A lower bound worked in full for FCSi with F–C–Si at 90°, (3e, 3o)

The model geometry is linear, with these bond lengths in Å: C–F 1.28; Si–C 1.70. From there the angle F–C–Si is set to 90°. H is the Coulomb Hamiltonian of 3 electrons in the 3 natural orbitals of a ²A′ CASSCF/cc-pVDZ solution, with 13 inner orbitals (11 a′, 2 a″) kept full.

Orbitals (Cs labels; main atomic weights):
1 (a″): π(Si–C); C 2p 48%, Si 3p 48%
2 (a′): on C; C 2p 71%, C 2s 18%
3 (a″): π*(Si–C); Si 3p 51%, C 2p 47%

With E_pq = Σ_σ a†_pσ a_qσ, and leaving out the constant energy of the nuclei and inner orbitals, H = Σ h_pq E_pq + ½ Σ (pq|rs)(E_pq E_rs − δ_qr E_ps). The integrals below, rounded to whole millihartrees (mEh), define this finite model, whose lower bounds say nothing about the continuum. Those not related to them by permutation symmetry are zero.
h₁₁ = −1049, h₂₂ = −1196, h₃₃ = −866, h₁₃ = −181
(11|11) = 378, (22|22) = 584, (33|33) = 377, (11|22) = 373, (11|33) = 368, (22|33) = 385
(12|12) = 19, (13|13) = 113, (23|23) = 27
(11|13) = 55, (12|23) = 19, (13|22) = 139, (13|33) = 59

Enclose its lowest doublet energy E by a trial state and a certificate short enough to check.

Energy bounds are rounded outwards (lower ones down, upper ones up), and floors on eigenvalues and the certificate's constant are rounded down. Gaps come from the printed energies.

The determinant Φ with occupations |210⟩ has E₀ = 2h₁₁ + h₂₂ + (11|11) + 2(11|22) − (12|12) = −2189. These orthogonal functions have its spin:
E₃₁²Φ/2, with coupling to Φ (13|13) = 113, lies −2h₁₁ + 2h₃₃ − (11|11) + (33|33) − 2(11|22) + 2(22|33) + (12|12) − (23|23) = 381 above it
E₃₂E₂₁Φ, with squared norm 2 and coupling to Φ h₁₃ + (11|13) + (12|23) + (13|22) = 32
On Φ and these, H − E₀ has the lower triangle [0; 113, 381; 32, −21, 330]. The coefficients 1, −0.28, −0.09 give E ≤ −2189 − 37.555/1.0946 ≤ −2223.30. Full CI, which is numerically exact, gives E ≤ −2225.451, so the correlation energy E₀ − E is 36.451 mEh.

On 3 electrons, H is a sum over pairs of K = (h + h′)/2 + v, where h and h′ act on the pair's two electrons and v is their repulsion. A doublet has on average 1.5 singlet and 1.5 triplet pairs. Each costs at least K's lowest eigenvalue for its spin (the D condition). The normalized pair 11 has 2×(−1049)/2 + 378 = −671.0, and 12 has (−1049 − 1196)/2 + 373 ± 19. Here are K's blocks, as rounded lower triangles, each with a floor on its eigenvalues that was proved by exact elimination.
Singlet 11, 13, 22, 33: [−671.0; −50.2, −476.5; 19.0, 26.9, −612.0; 113.0, −44.5, 27.0, −489.0] ≥ −728.8
Singlet 12, 23: [−730.5; 67.5, −619.0] ≥ −762.3
Triplet 12, 23: [−768.5; −29.5, −673.0] ≥ −776.9
Triplet 13: −702.5
So E ≥ −1.5×762.3 − 1.5×776.9 = −2308.8, a gap of 229% of the correlation energy.

Holes give the Q condition. The full shell has the Fock elements F₁₁ = −1049 + 378 + 2×373 − 19 + 2×368 − 113 = 679, F₂₂ = −1196 + 584 + 2×373 − 19 + 2×385 − 27 = 858, F₃₃ = −866 + 377 + 2×368 − 113 + 2×385 − 27 = 877 and F₁₃ = 192, and the energy tr(h + F) = −697. Its 3 holes have −F for h and the same repulsion, and form 1.5 singlet and 1.5 triplet pairs.
Singlet 11, 13, 22, 33: [−301.0; −58.0, −297.0; 19.0, 26.9, −274.0; 113.0, −52.3, 27.0, −500.0] ≥ −555.0
Singlet 12, 23: [−376.5; 62.0, −455.5] ≥ −489.6
Triplet 12, 23: [−414.5; −24.0, −509.5] ≥ −515.3
Triplet 13: −523.0
So E ≥ −697 − 1.5×555.0 − 1.5×523.0 = −2314.0, a gap of 243%.

Subtracting squares first does better. Let γ_pq = ⟨E_pq⟩ and Γ_pq,rs = Σ_στ ⟨a†_pσ a†_qτ a_sτ a_rσ⟩ = Γ_qp,sr = Γ_rs,pq in a real state, so that ⟨H⟩ = Σ h_pq γ_pq + ½ Σ (pr|qs) Γ_pq,rs. ‖B‖² is ⟨B†B⟩ summed over any spin components, P†_pq = a†_p↑a†_q↓ + a†_q↑a†_p↓ (one term if p = q), and σ_pq = a†_p σ a_q with Pauli's matrices.
s₁ = ‖P†₁₁ − 0.49P†₁₃ + 0.3P†₃₃‖² = 1.5702 − 1.2401γ₁₁ − 0.3301γ₃₃ + 1.274γ₁₃ + 0.5Γ₁₁,₁₁ + 0.2401Γ₁₃,₁₃ + 0.2401Γ₁₃,₃₁ + 0.045Γ₃₃,₃₃ − 0.98Γ₁₁,₁₃ + 0.3Γ₁₁,₃₃ − 0.294Γ₁₃,₃₃
s₂ = ‖σ₁₃ − 0.28σ₃₁ + 0.22σ₁₁ − 0.17σ₂₂‖² = 0.3804γ₁₁ + 0.0867γ₂₂ + 3γ₃₃ + 1.32γ₁₃ − 0.1452Γ₁₁,₁₁ + 0.0748Γ₁₂,₁₂ + 0.1496Γ₁₂,₂₁ − 2.1568Γ₁₃,₁₃ − 1.0784Γ₁₃,₃₁ − 0.0867Γ₂₂,₂₂ − 0.9504Γ₁₁,₁₃ + 1.68Γ₁₁,₃₃ + 0.4896Γ₁₂,₂₃ + 0.2448Γ₁₂,₃₂
s₃ = ‖P†₂₂ + 0.1P†₁₁‖² = 1.01 − 0.01γ₁₁ − γ₂₂ + 0.005Γ₁₁,₁₁ + 0.5Γ₂₂,₂₂ + 0.1Γ₁₁,₂₂

In ⟨H⟩ − 61.7s₁ − 47.7s₂ − 108.9s₃, these coefficients change:
constant: −1.5702×61.7 − 1.01×108.9 ≥ −206.88
γ₁₁: −1049 + 1.2401×61.7 − 0.3804×47.7 + 0.01×108.9 ≈ −989.54
γ₂₂: −1196 − 0.0867×47.7 + 108.9 ≈ −1091.24
γ₃₃: −866 + 0.3301×61.7 − 3×47.7 ≈ −988.73
γ₁₃: −362 − 1.274×61.7 − 1.32×47.7 ≈ −503.57
Γ₁₁,₁₁: 189 − 0.5×61.7 + 0.1452×47.7 − 0.005×108.9 ≈ 164.53
Γ₁₂,₁₂: 373 − 0.0748×47.7 ≈ 369.43
Γ₁₂,₂₁: 19 − 0.1496×47.7 ≈ 11.86
Γ₁₃,₁₃: 368 − 0.2401×61.7 + 2.1568×47.7 ≈ 456.07
Γ₁₃,₃₁: 113 − 0.2401×61.7 + 1.0784×47.7 ≈ 149.63
Γ₂₂,₂₂: 292 + 0.0867×47.7 − 0.5×108.9 ≈ 241.69
Γ₃₃,₃₃: 188.5 − 0.045×61.7 ≈ 185.72
Γ₁₁,₁₃: 110 + 0.98×61.7 + 0.9504×47.7 ≈ 215.8
Γ₁₁,₂₂: 19 − 0.1×108.9 = 8.11
Γ₁₁,₃₃: 113 − 0.3×61.7 − 1.68×47.7 ≈ 14.35
Γ₁₂,₂₃: 38 − 0.4896×47.7 ≈ 14.65
Γ₁₂,₃₂: 278 − 0.2448×47.7 ≈ 266.32
Γ₁₃,₃₃: 118 + 0.294×61.7 ≈ 136.14
Sharing each, unrounded, among its equal moments gives new integrals, and a new K.
Singlet 11, 13, 22, 33: [−660.48; −25.45, −383.45; 8.11, 26.87, −607.86; 14.35, −81.77, 27.00, −617.29] ≥ −664.86
Singlet 12, 23: [−659.09; 14.59, −627.98] ≥ −664.87
Triplet 12, 23: [−682.82; 0.05, −681.98] ≥ −682.83
Triplet 13: at least −682.70
So E ≥ −206.88 − 1.5×664.87 − 1.5×682.83 = −2228.43, a gap of 8.2%, and with the short trial state −2228.43 ≤ E ≤ −2223.30.

What each square buys, with the weights optimized afresh each time:
square | E ≥ with those up to it | E ≥ with all but it
s₁ | −2238.2 | −2261.3
s₂ | −2237.7 | −2238.2
s₃ | −2228.4 | −2237.7

A semidefinite program over all squares of aa, a†a† and a†a (DQG) certifies −2227.77 (a gap of 6.4%, in 0.01 s). Adding T1 and T2′, the sums of two squares of cubic operators whose three-electron terms cancel, gives −2225.452 (exact but for rounding).